Classical Heisenberg spins on the kagome strip, with J₁, J₁′, J₁″, J₂ and J₂′

The infinite kagome strip has sites (0,1) of type A and (−1,0), (1,0), (−1,2), (1,2) of type B, repeated with period (4,0), with metric R² = x² + 3y². Each site has a classical unit vector S in three dimensions, and H = Σ J Sᵢ·Sⱼ, counting each pair once, with couplings labelled by symmetry class.

class | R² | example | pairs per site
1 | 4 | (0,1) to (1,0), A–B | 4/5
1′ | 4 | (1,0) to (3,0), B–B | 2/5
1″ | 4 | (−1,0) to (1,0), B–B | 2/5
2 | 12 | (0,1) to (3,0), A–B | 4/5
2′ | 12 | (1,0) to (1,2), B–B | 2/5

Bound the ground-state energy per site, E₀, for (J₁, J₁′, J₁″, J₂, J₂′) = (−20, 6, −3, −18, 7), (20, 22, 11, −13, 15), (−20, −16, 12, 4, 1) and (4, 4, 1, 1, 1).

Decimal bounds are rounded outwards (lower ones down, upper ones up). Gaps come from the printed bounds.

The Luttinger–Tisza method relaxes |S| = 1 on every site to ⟨|S|²⟩ = 1 on average. The energy is then a quadratic form in Fourier modes, so E₀ ≥ min λ(k), where λ is the lowest eigenvalue of Λ = ½ Σ J e^(ik·r), summed over the separations r from one sublattice to another. Here k·r = ux, and the sublattices are those of (0,1), (1,0), (−1,0), (1,2) and (−1,2). The nonzero upper entries are
Λ₁₂ = Λ₁₄ = (1/2)J₁ e^(iu) + (1/2)J₂ e^(−3iu)
Λ₁₃ = Λ₁₅ = (1/2)J₁ e^(−iu) + (1/2)J₂ e^(3iu)
Λ₂₃ = Λ₄₅ = (1/2)J₁′ e^(2iu) + (1/2)J₁″ e^(−2iu)
Λ₂₄ = Λ₃₅ = (1/2)J₂′

Symmetric points of the zone, with some exact eigenvalues, are:
k₁ = 0°: (−J₁′ − J₁″ − J₂′)/2, (J₂′ − J₁′ − J₁″)/2, (J₁′ + J₁″ − J₂′)/2, and two more
k₂ = 45°: (J₁′ − J₁″ − J₂′)/2, (J₁″ − J₁′ − J₂′)/2, (J₁′ − J₁″ + J₂′)/2, and two more

For (−20, 6, −3, −18, 7), in terms of each class's mean C = ⟨Sᵢ·Sⱼ⟩, the energy per site is E = −16C₁ + (12/5)C₁′ − (6/5)C₁″ − (72/5)C₂ + (14/5)C₂′ ≥ −184/5. A squared sum of the spins a, b, c, … of a cluster is never negative, and averaging it over the cluster's symmetry images constrains these means. Brackets give the classes of its pairs. Elaborate squares can do better than simple ones, but are listed only where they match the best bound from λ.
On the triangle a (1,0), b (0,1), c (1,2) [ab, bc in class 1; ac in 2′], ⟨|2b − a − c|²⟩ = 6 − 8C₁ + 2C₂′, so L₁ = 3 − 4C₁ + C₂′ ≥ 0.
On the triangle a (1,0), b (3,0), c (0,1) [ac in 1; ab in 1′; bc in 2], ⟨|2c − a − b|²⟩ = 6 − 4C₁ + 2C₁′ − 4C₂, so L₂ = 3 − 2C₁ + C₁′ − 2C₂ ≥ 0. So E + 132/5 = (14/5)L₁ + (12/5)L₂ + (6/5)(1 − C₁″) + (48/5)(1 − C₂) ≥ 0.
In floating point, λ = −35.5821, −8 at the symmetric points. The least found is −35.5821, at k₁. That is weaker than the bound so far. The eigenvector at 0° would need |S|² = (2.664, 0.584, 0.584, 0.584, 0.584) on the sublattices.
Lyons and Kaplan fix ⟨|S|²⟩ on each type of site, so a shift of Λ’s diagonal that sums to zero costs unit spins nothing. Adding 248/5 on A and −62/5 on B lifts the least λ to −132/5, at k₁.
Collinear spins at azimuth k·r + φ on the site at r (one φ for each sublattice), with k = 0°, φ = (0°, 0°, 0°, 0°, 0°), all at polar angle 90° (as whenever none is given), have C = (1, 1, 1, 1, 1) and E = −132/5. So E₀ = −132/5. Relative to the size of the upper bound, the gaps were 39% (bonds) and 0 (squares).

For (20, 22, 11, −13, 15), E = 16C₁ + (44/5)C₁′ + (22/5)C₁″ − (52/5)C₂ + 6C₂′ ≥ −228/5.
On the sites of L₁, L₃ = ⟨|a + b + c|²⟩ = 3 + 4C₁ + 2C₂′ ≥ 0.
On (−1,0), (1,0), (0,1) [ac, bc in 1; ab in 1″], L₄ = ⟨|a + b + c|²⟩ = 3 + 4C₁ + 2C₁″ ≥ 0.
On the sites of L₄, ⟨|a + b + 2c|²⟩ = 6 + 8C₁ + 2C₁″, so L₅ = 3 + 4C₁ + C₁″ ≥ 0.
On (3,0), (0,1), (3,2) [ab, bc in 2; ac in 2′], L₆ = ⟨|a − b + c|²⟩ = 3 − 4C₂ + 2C₂′ ≥ 0. So E + 143/5 = (2/5)L₃ + (4/5)L₄ + (14/5)L₅ + (13/5)L₆ + (44/5)(1 + C₁′) ≥ 0.
Here λ = −24, −32.0151 at the symmetric points. The least found is −32.0151, at k₂. That is weaker than the bound so far. The eigenvector at 45° would need |S|² = (2.576, 0.606, 0.606, 0.606, 0.606) on the sublattices.
Adding 272/19 on A and −68/19 on B lifts the least λ to −27.5789, at k₁. A grid of N steps along each reciprocal period misses at most B(2π/N)²/8, where B sums bounds on Λ's second derivatives in those phases. With B = 137/8, the grid N = 8192 (refined only where needed, in interval arithmetic) has the least λ = −27.5789, and so proves E₀ ≥ −27.5790.
Collinear spins with k = −45°, φ = (0°, −135°, 135°, −135°, 135°) have C = (−1, −1, 1, 1, 1) and E = −124/5. Coplanar spins with k = −45°, φ = (0°, −135°, 135°, −135°, 135°) and polar angles (90°, 140.6°, 39.4°, 39.4°, 140.6°) have C = (−0.634731, −1, −0.194234, 0.634731, −0.194234) and E ≤ −27.5769. So −27.5790 ≤ E₀ ≤ −27.5769. The gaps were 65% (bonds), 3.7% (squares) and 0.0076% (Lyons–Kaplan).

For (−20, −16, 12, 4, 1), E = −16C₁ − (32/5)C₁′ + (24/5)C₁″ + (16/5)C₂ + (2/5)C₂′ ≥ −154/5.
On the sites of L₂, ⟨|b + c − 2a|²⟩ = 6 − 4C₁ − 4C₁′ + 2C₂, so L₇ = 3 − 2C₁ − 2C₁′ + C₂ ≥ 0.
On the sites of L₄, L₈ = ⟨|a + b − c|²⟩ = 3 − 4C₁ + 2C₁″ ≥ 0.
On the sites of L₂, L₉ = ⟨|b + c − a|²⟩ = 3 − 2C₁ − 2C₁′ + 2C₂ ≥ 0.
On the sites of L₁, L₁₀ = ⟨|a − b + c|²⟩ = 3 − 4C₁ + 2C₂′ ≥ 0. So E + 17 = (12/5)L₇ + (12/5)L₈ + (2/5)L₉ + (1/5)L₁₀ + (4/5)(1 − C₁′) ≥ 0.
Here λ = −16.7676, −17.8211 at the symmetric points. The least found is −17.8260, at k = 39.4°. That is weaker than the bound so far. The eigenvector there would need |S|² in about the ratio 1 : 0.15 : 0.15 : 0.15 : 0.15 on the sublattices.
Adding 108/19 on A and −27/19 on B lifts the least λ to −15.9229, at k = 29.8°. With B = 7, the grid N = 8192 has the least λ = −15.9229, and so proves E₀ ≥ −15.9230.
Coplanar spins with k = 33.1°, φ = (0°, 18.3°, −18.3°, 18.3°, −18.3°) have C = (0.62388, 0.86949, −0.22155, 0.15643, 1) and E ≤ −15.7096. Noncoplanar spins, optimized in the 30-site cell with period (24,0) (directions not listed), have C = (0.55845, 0.85430, −0.37626, 0.09096, −0.01083) and E ≤ −15.9220. So −15.9230 ≤ E₀ ≤ −15.9220. The gaps were 93% (bonds), 6.8% (squares) and 0.0063% (Lyons–Kaplan).

For (4, 4, 1, 1, 1), E = (16/5)C₁ + (8/5)C₁′ + (2/5)C₁″ + (4/5)C₂ + (2/5)C₂′ ≥ −32/5.
On the sites of L₂, ⟨|2a + b + c|²⟩ = 6 + 4C₁ + 4C₁′ + 2C₂, so L₁₁ = 3 + 2C₁ + 2C₁′ + C₂ ≥ 0. So E + 18/5 = (1/5)L₃ + (1/5)L₄ + (4/5)L₁₁ ≥ 0.
Here λ = −3.7202, −3.5414 at the symmetric points. The least found is −3.7202, at k₁. That is weaker than the bound so far. The eigenvector at 0° would need |S|² = (3.2184, 0.4454, 0.4454, 0.4454, 0.4454) on the sublattices.
Adding 16/13 on A and −4/13 on B lifts the least λ to −3.3077, at k₁. With B = 13/8, the grid N = 8192 has the least λ = −3.30769, and so proves E₀ ≥ −3.3077.
Coplanar spins with k = 0°, φ = (0°, 114.6°, −114.6°, −114.6°, 114.6°) have C = (−0.4163, −0.6534, −0.6534, −0.4163, −0.6534) and E ≤ −3.2333. Noncoplanar spins with k = 29.5°, φ = (0°, 134.5°, −134.5°, 134.5°, −134.5°) and polar angles (90°, 134.1°, 45.9°, 45.9°, 134.1°) have C = (−0.6903, −0.9309, −0.0470, 0.4989, 0.0314) and E ≤ −3.3055. So −3.3077 ≤ E₀ ≤ −3.3055. The gaps were 94% (bonds), 8.9% (squares) and 0.067% (Lyons–Kaplan).